Bounds at every coupling for a Coulomb-plus-cubic potential on the half-line

A particle on the half-line x > 0, with ψ(0) = 0, has H = −d²/dx² + V with V = −4/x + gx³ (ħ²/2m = 1). E₀ is its lowest energy. Enclose E₀ for every g > 0 between two values of a single function.

Bounds are rounded outwards (lower ones down, upper ones up). Percentage gaps come from the rounded numbers as printed.

Writing ψ = xf(x) makes f a radial function in 3 dimensions, with ∇²f = f″ + 2f′/x and weight x².

With s = 1/⟨1/x⟩, the square ‖f′ + af‖² ≥ 0 at the best a puts the kinetic energy at or above 1/s², and ⟨x³⟩ ≥ s³. So E₀ ≥ ε(g), the minimum of Φ(s) = gs³ − 4/s + 1/s². Setting Φ′ = 0 gives
  g = 2/(3s⁵) − 4/(3s⁴) and ε = 5/(3s²) − 16/(3s)
which is the global minimum, as Φ(t) − ε = (t − s)²[1/s² + g(t³ + 2st² + 3s²t)]/t².

The state f = e^(−ax) with a = 1/s saturates the first inequality, but has ⟨x³⟩ = 15/(2a³) = 15s³/2. So ε(g) ≤ E₀ ≤ ε(15g/2), and as g → ∞ the ratio of the bounds tends to (15/2)^(2/5) ≈ 2.24. At g = 1/10, 1 and 10, Φ is least near s = 0.4977, 0.4807 and 0.4115, and at 15/2 times those couplings near 0.4849, 0.4234 and 0.3178.

At three couplings, the last bounds on E₀ and their gap as a share of the kinetic energy are
g | lower | upper | numerical (uncertified) | kinetic energy (uncertified) | gap
1/10 | −3.988 | −3.910 | −3.915 | 4.23 | 1.8%
1 | −3.89 | −3.29 | −3.40 | 5.26 | 11%
10 | −3.12 | −0.27 | −1.00 | 8.57 | 33%